Free energy of a mixed-spin Heisenberg cluster of five sites

Quantum spins a, b, c, d of size 5/2 and e of size 1/2 have H = ΣJ S·S′ = a·e + b·e + c·d + c·e + d·e. With ħ and Boltzmann's constant 1, bound F = −T ln Z at T = 4.

Bounds are rounded outwards (lower ones down, upper ones up), and the gaps between them come from the printed numbers.

There are 6⁴ × 2 = 2592 states. With X = S(S + 1) = 35/4 and 3/4, the means mₙ of Hⁿ over them are m₁ = 0, m₂ = ΣJ²XX′/3 = (4×(3/4)×(35/4) + (35/4)²)/3 = 1645/48 and, with one triangle, cde, m₃ = (2/3)ΣΠ(JX) − ΣJ³XX′/6 = (2/3)(3675/64) − (1645/16)/6 = 1015/48. Exact integer traces give the next ones as 1909495/768, 3334415/1152, 918746955/4096, 3652983145/12288.

Adding angular momenta, e·(a + b) ≥ −3 and (c·d + c·e + d·e) ≥ −35/4, so H ≥ −47/4. Parallel spins give the ceiling 45/4.

Z/2592 is the mean over the spectrum of φ(x) = exp(−(1/4)x), whose derivatives alternate in sign. A Gauss, Radau or Lobatto rule replaces the spectrum by a few weighted nodes with the same first K moments. It fixes none, one or both of those two ends as nodes, and the others are the roots of an orthogonal polynomial. By Hermite's remainder it overestimates Z if it has a node at −47/4, and otherwise underestimates it.
K = 2: Radau gives (35/176) φ(−47/4) + (141/176) φ(35/12) ≈ 3.7523 + 0.3864, so F ≥ −37.123.
   Radau gives 0.7869 φ(−329/108) + (329/1544) φ(45/4) ≈ 1.685 + 0.013, so F ≤ −33.558.
K = 3: Lobatto gives 0.11434 φ(−47/4) + 0.74050 φ(−147/376) + 0.14516 φ(45/4) ≈ 2.157 + 0.817 + 0.009, so F ≥ −35.813.
   Gauss, from the roots of 2256x² − 1392x − 77315, gives 0.5263 φ(−5.554) + 0.4737 φ(6.171) ≈ 2.110 + 0.101, so F ≤ −34.614.
K = 4: Radau, from the roots of x² − 4.627x − 22.57, gives 0.06886 φ(−47/4) + 0.5928 φ(−2.971) + 0.3383 φ(7.598) ≈ 1.299 + 1.246 + 0.051, so F ≥ −35.257.
   Radau, from the roots of 308080x² + 1348856x − 5870067, gives 0.3609 φ(−7.072) + 0.5420 φ(2.694) + 0.09707 φ(45/4) ≈ 2.115 + 0.276 + 0.006, so F ≤ −34.937.
K = 5: Lobatto, from the roots of x² + 0.27125x − 20.659, gives 0.04670 φ(−47/4) + 0.45922 φ(−4.6829) + 0.4181 φ(4.412) + 0.07597 φ(45/4) ≈ 0.8812 + 1.4807 + 0.1388 + 0.0046, so F ≥ −35.115.
   Gauss, from the roots of x³ − 0.4894260x² − 72.24722x − 4.372795, gives 0.242951 φ(−8.22734) + 0.52570 φ(−0.06055) + 0.23135 φ(8.777) ≈ 1.9002 + 0.5337 + 0.0258, so F ≤ −35.040.
K = 6: Radau, from the roots of x³ − 4.85538x² − 52.0451x + 94.1862, gives 0.0321803 φ(−47/4) + 0.336730 φ(−6.13354) + 0.44849 φ(1.6431) + 0.1826 φ(9.346) ≈ 0.60720 + 1.56035 + 0.29741 + 0.01765, so F ≥ −35.078.
   Radau, from the roots of x³ + 4.7179x² − 49.448x − 103.59, gives 0.17645 φ(−8.9497) + 0.4694 φ(−1.891) + 0.2959 φ(6.122) + 0.05822 φ(45/4) ≈ 1.6532 + 0.7531 + 0.0640 + 0.0035, so F ≤ −35.063.

Twenty traces took 2 s. Gaps are relative to −T ln 2592 − F, which is 3.63 at the last row's midpoint.
K | F ≥ | F ≤ | gap
6 | −35.078 | −35.063 | 0.41%
7 | −35.0725 | −35.0699 | 0.072%
8 | −35.07113 | −35.07075 | 0.010%
9 | −35.070966 | −35.070911 | 0.0015%
10 | −35.0709417 | −35.0709346 | 0.00020%
11 | −35.07093808 | −35.07093725 | 2.3×10⁻⁵%
For the lower bound at K = 6, the bond-by-bond floor −63/4 gives −35.090.

The susceptibility has χT = tr M²e^(−H/T)/Z, with M = ΣSᶻ. The same rules bound that trace, on the spectrum weighted by M², and it is divided by the opposite bound on Z. The mean of M² over all states is ΣX/3 = 143/12, that of M²H is (2/9)ΣJXX′ = 1645/72, and higher powers of H give 89285/192, 2518285/1152, 355439665/9216. With K = 12:
T | F ≥ | F ≤ | χT ≥ | χT ≤
16 | −126.811 | −126.810 | 10.613 | 10.614
8 | −64.898 | −64.897 | 9.586 | 9.587
4 | −35.071 | −35.070 | 8.299 | 8.300
2 | −21.472 | −21.471 | 7.480 | 7.481
1 | −15.69 | −15.67 | 7.52 | 7.73